Density-matrix bounds for SAlO as the Al–O bond stretches, (5e, 6o)

The model geometry is linear, with these bond lengths in Å: Al–O 1.67; Al–S 2.05. From there Al–O is set to r = 1.4, 1.67, 2, 2.4, 2.8, 3.3 and 4.2 Å, the pieces moving rigidly. At each point H is the Coulomb Hamiltonian of 5 electrons in the 6 natural orbitals of a ²B₂ CASSCF/cc-pVDZ solution, with 16 inner orbitals (10 a₁, 3 b₁, 3 b₂) kept full. This finite model is defined by its integrals in double precision, and its lower bounds say nothing about the continuum.

Orbitals at 1.67 Å (C2v labels; main atomic weights; outer means beyond the valence shells):
1 (b₁): O 2pπ
2 (a₁): σ(Al–O); O 2p 78%, Al 3p 8%
3 (b₂): O 2pπ
4 (a₁): partly outer σ
5 (b₁): partly outer O pπ
6 (b₂): outer O pπ

E(r) is H's lowest doublet eigenvalue, in millihartree (mEh) from −714.315 hartree. The correlation energy will mean its depth below Φ, the high-spin determinant of these orbitals with most weight in that state. How do the lower bounds hold up along this path, and what do they prove about its shape?

Energy bounds are rounded outwards (lower ones down, upper ones up). The gaps and percentages that follow come from the printed numbers.

⟨H⟩ is linear in the one- and two-electron density matrices (the moments), so its minimum under conditions that every state obeys is a lower bound, here certified in interval arithmetic. The minimizing moments are called the optimum. With annihilators a, occupations n = a†a and their total N, ⟨B†B⟩ ≥ 0 for any linear combination B of monomials aa (D), a†a† (Q) or a†a (G). For aaa (T1) or a†aa (T2), the three-electron terms cancel in ⟨B†B + BB†⟩ ≥ 0. With S_z = S = 1/2, the sum rules are ⟨X(N↑ − 3)⟩ = ⟨X(N↓ − 2)⟩ = ⟨XS₊⟩ = 0 for X = 1 or a†a.

Full CI gives the trial state Ψ (²B₂), which is numerically exact, so the gaps below are the lower bounds' own slack.
r | natural occupations | weight of Φ | correlation energy | E ≤
1.4 Å | 1.98 1.98 0.99 0.02 0.02 0.01 | 0.98 | 60.5 | 45.226
1.67 Å | 1.98 1.98 0.99 0.02 0.02 0.01 | 0.97 | 68.4 | −68.222
2 Å | 1.97 1.96 0.99 0.04 0.02 0.01 | 0.96 | 77.0 | −60.178
2.4 Å | 1.98 1.91 0.99 0.09 0.02 0.01 | 0.94 | 88.3 | −5.676
2.8 Å | 1.98 1.68 1.00 0.32 0.01 0.01 | 0.80 | 117 | 34.041
3.3 Å | 1.99 1.35 1.00 0.65 0.01 0.00 | 0.58 | 170 | 51.346
4.2 Å | 1.99 1.09 1.00 0.91 0.01 0.00 | 0.42 | 239 | 56.284
At 3.3 Å and 4.2 Å, Φ is a poor reference. It may lie well above the Hartree–Fock determinant, which would make the relative gaps there look smaller.

Lower bounds, with each gap as a share of the correlation energy:
r | DQ | DQG | DQG+T1 | DQG+T1+T2
1.4 Å | −169 (354%) | 41.85 (5.6%) | 43.975 (2.1%) | 45.112 (0.19%)
1.67 Å | −316 (362%) | −72.65 (6.5%) | −69.983 (2.6%) | −68.399 (0.26%)
2 Å | −337 (360%) | −65.72 (7.2%) | −62.52 (3.0%) | −60.432 (0.33%)
2.4 Å | −279 (310%) | −12.90 (8.2%) | −8.93 (3.7%) | −5.981 (0.35%)
2.8 Å | −217 (215%) | 26.04 (6.8%) | 29.21 (4.1%) | 33.779 (0.22%)
3.3 Å | −200 (148%) | 43.77 (4.5%) | 45.67 (3.3%) | 51.164 (0.11%)
4.2 Å | −198 (106%) | 49.12 (3.0%) | 50.66 (2.4%) | 56.093 (0.080%)
mean seconds | 0.04 | 0.08 | 0.1 | 0.8

Next is the DQG optimum, uncertified. An eigenvalue is the least value of a condition's mean square over B with coefficients of norm 1 (– if above −10⁻⁵). At every point another doublet is so close that the optimum may resemble a mixture of states.
r | DQG gap | largest difference from Ψ's occupations | T1 eigenvalue | T2 eigenvalue | gap closed by T1
1.4 Å | 3.376 | 0.24 | −0.0028 | −0.0034 | 63%
1.67 Å | 4.428 | 0.32 | −0.0038 | −0.0045 | 60%
2 Å | 5.542 | 0.35 | −0.0048 | −0.0057 | 58%
2.4 Å | 7.224 | 0.39 | −0.0051 | −0.0075 | 55%
2.8 Å | 8.001 | 0.44 | −0.0080 | −0.015 | 40%
3.3 Å | 7.576 | 0.48 | −0.0071 | −0.011 | 25%
4.2 Å | 7.164 | 0.50 | −0.0042 | −0.0060 | 21%

At 1.67 Å, Ψ has the leading weights |221000⟩ 0.972, |111110⟩ 0.0077, |201200⟩ 0.0054 (digits are occupations of that point's natural orbitals, in order). The DQG optimum violates T2, for example on orbitals 1 [O 2pπ], 2 [σ(Al–O)], 4 [partly outer σ] and 5 [partly outer O pπ]. Take B₁ = a†₁↑a₂↓a₂↑ and B₂ = a†₅↑a₄↑a₂↓ (braces are anticommutators).
rounded mean of | Ψ | DQG
{B₁†, B₁} = (1−n₁↑)n₂↑n₂↓ + n₁↑(1−n₂↑)(1−n₂↓) = n₁↑ − n₁↑n₂↑ − n₁↑n₂↓ + n₂↑n₂↓ | 0.0124 | 0.0121
{B₂†, B₂} = n₂↓n₄↑(1−n₅↑) + (1−n₂↓)(1−n₄↑)n₅↑ | 0.0066 | 0.0054
{B₁†, B₂} = −[n₂↓ + (1−n₂↓)]a†₂↑a†₅↑a₄↑a₁↑ = −a†₂↑a†₅↑a₄↑a₁↑ | −0.0086 | −0.0093
In the last column the cross term's size exceeds the Cauchy–Schwarz limit √(0.0121×0.0054) = 0.0081. For B = B₁ + 2B₂, ⟨B†B + BB†⟩ = 0.0121 + 4×0.0054 − 4×0.0093 = −0.0035, against 0.0044 in Ψ. Alone, this 2×2 block gives E ≥ −72.58, closing 1.6% of the gap.

That optimum also violates T1, for example on orbitals 2 [σ(Al–O)], 4 [partly outer σ] and 5 [partly outer O pπ]. Take B₁ = a₅↓a₅↑a₂↓ and B₂ = a₄↓a₄↑a₂↓.
rounded mean of | Ψ | DQG
{B₁†, B₁} = n₂↓n₅↑n₅↓ + (1−n₂↓)(1−n₅↑)(1−n₅↓) = 1 − n₂↓ − n₅↑ − n₅↓ + n₂↓n₅↑ + n₂↓n₅↓ + n₅↑n₅↓ | 0.0133 | 0.0131
{B₂†, B₂} = n₂↓n₄↑n₄↓ + (1−n₂↓)(1−n₄↑)(1−n₄↓) | 0.0004 | −0.0003
{B₁†, B₂} = [n₂↓ + (1−n₂↓)]a†₅↑a†₅↓a₄↓a₄↑ = a†₅↑a†₅↓a₄↓a₄↑ | 0.0016 | 0.0030
The last column's −0.0003 for B₂ is already impossible, and the cross term makes it worse. For B = B₁ − 3B₂, ⟨B†B + BB†⟩ = 0.0131 − 9×0.0003 − 6×0.0030 = −0.0076, against 0.0073 in Ψ. Alone, this 2×2 block gives E ≥ −72.62, closing 0.7% of the gap.

At 2.8 Å, where the DQG gap is largest in mEh, Ψ has the leading weights |221000⟩ 0.800, |201200⟩ 0.121, |211100⟩ 0.066. The DQG optimum violates T1, for example on orbitals 2 [σ(Al–O)], 3 [O 2pπ], 4 [σ*(Al–O)] and 6 [outer O pπ]. Take B₁ = a₆↑a₄↑a₃↓ and B₂ = a₆↑a₃↑a₂↓.
rounded mean of | Ψ | DQG
{B₁†, B₁} = n₃↓n₄↑n₆↑ + (1−n₃↓)(1−n₄↑)(1−n₆↑) = 1 − n₃↓ − n₄↑ − n₆↑ + n₃↓n₄↑ + n₃↓n₆↑ + n₄↑n₆↑ | 0.816 | 0.469
{B₂†, B₂} = n₂↓n₃↑n₆↑ + (1−n₂↓)(1−n₃↑)(1−n₆↑) | 0.044 | 0.023
{B₁†, B₂} = [n₆↑ + (1−n₆↑)]a†₃↓a†₄↑a₃↑a₂↓ = a†₃↓a†₄↑a₃↑a₂↓ | 0.188 | 0.113
In the last column the cross term's size exceeds the Cauchy–Schwarz limit √(0.469×0.023) = 0.104. For B = B₁ − 4B₂, ⟨B†B + BB†⟩ = 0.469 + 16×0.023 − 8×0.113 = −0.067, against 0.016 in Ψ. Alone, this 2×2 block gives E ≥ 26.27, closing 2.9% of the gap.

That optimum also violates T2, for example on orbitals 1 [O 2pπ], 2 [σ(Al–O)], 3 [O 2pπ] and 4 [σ*(Al–O)]. Take B₁ = a†₄↑a₃↑a₁↓, B₂ = a†₄↑a₃↓a₁↑ and B₃ = a†₂↓a₃↓a₁↓.
rounded mean of | Ψ | DQG
{B₁†, B₁} = n₁↓n₃↑(1−n₄↑) + (1−n₁↓)(1−n₃↑)n₄↑ = n₄↑ + n₁↓n₃↑ − n₁↓n₄↑ − n₃↑n₄↑ | 0.813 | 0.465
{B₂†, B₂} = n₁↑n₃↓(1−n₄↑) + (1−n₁↑)(1−n₃↓)n₄↑ | 0.002 | 0.352
{B₃†, B₃} = n₁↓(1−n₂↓)n₃↓ + (1−n₁↓)n₂↓(1−n₃↓) | 0.050 | 0.041
{B₁†, B₂} = [(1−n₄↑) + n₄↑]a†₁↓a†₃↑a₃↓a₁↑ = a†₁↓a†₃↑a₃↓a₁↑ | 0.000 | 0.004
{B₁†, B₃} = [n₁↓ + (1−n₁↓)]a†₂↓a†₃↑a₄↑a₃↓ = a†₂↓a†₃↑a₄↑a₃↓ | 0.188 | 0.113
{B₂†, B₃} = −[n₃↓ + (1−n₃↓)]a†₁↑a†₂↓a₄↑a₁↓ = −a†₁↑a†₂↓a₄↑a₁↓ | 0.000 | 0.089
For B = B₁ + B₂ − 4B₃, the last column gives ⟨B†B + BB†⟩ = 0.465 + 0.352 + 16×0.041 + 2×0.004 − 8×0.113 − 8×0.089 = −0.135, against 0.111 in Ψ. Alone, this 3×3 block gives E ≥ 26.19, closing 1.9% of the gap.

At 4.2 Å, Ψ has the leading weights |221000⟩ 0.420, |201200⟩ 0.330, |211100⟩ 0.242. The DQG optimum violates T1, for example on orbitals 2 [σ(Al–O)], 4 [σ*(Al–O)] and 6 [outer O pπ]. Take B₁ = a₆↑a₄↓a₄↑ and B₂ = a₆↑a₄↓a₂↑.
rounded mean of | Ψ | DQG
{B₁†, B₁} = n₄↑n₄↓n₆↑ + (1−n₄↑)(1−n₄↓)(1−n₆↑) = 1 − n₄↑ − n₄↓ − n₆↑ + n₄↑n₄↓ + n₄↑n₆↑ + n₄↓n₆↑ | 0.4232 | 0.4138
{B₂†, B₂} = n₂↑n₄↓n₆↑ + (1−n₂↑)(1−n₄↓)(1−n₆↑) | 0.0407 | 0.0423
{B₁†, B₂} = [n₄↓n₆↑ − (1−n₄↓)(1−n₆↑)]a†₄↑a₂↑ = −(1 − n₄↓ − n₆↑)a†₄↑a₂↑ | 0.1304 | 0.1356
In the last column the cross term's size exceeds the Cauchy–Schwarz limit √(0.4138×0.0423) = 0.1323. For B = B₁ − 3B₂, ⟨B†B + BB†⟩ = 0.4138 + 9×0.0423 − 6×0.1356 = −0.0191, against 0.0071 in Ψ. Alone, this 2×2 block, the better of two tried, gives E ≥ 49.15, closing 0.4% of the gap.

One point's lower bound and another's upper bound enclose E(4.2 Å) − E(1.67 Å), which the trial energies put at 124.506.
conditions | at least | at most | width over that
DQG | 49.12 − (−68.222) = 117.342 | 56.284 − (−72.65) = 128.934 | 9.3%
DQG+T1 | 50.66 − (−68.222) = 118.882 | 56.284 − (−69.983) = 126.267 | 5.9%
DQG+T1+T2 | 56.093 − (−68.222) = 124.315 | 56.284 − (−68.399) = 124.683 | 0.30%
DQG proves that 1.67 Å is the lowest of these points in this orbital space, whereas DQ cannot rule out 1.4 Å, 2 Å, 2.4 Å, 2.8 Å, 3.3 Å or 4.2 Å.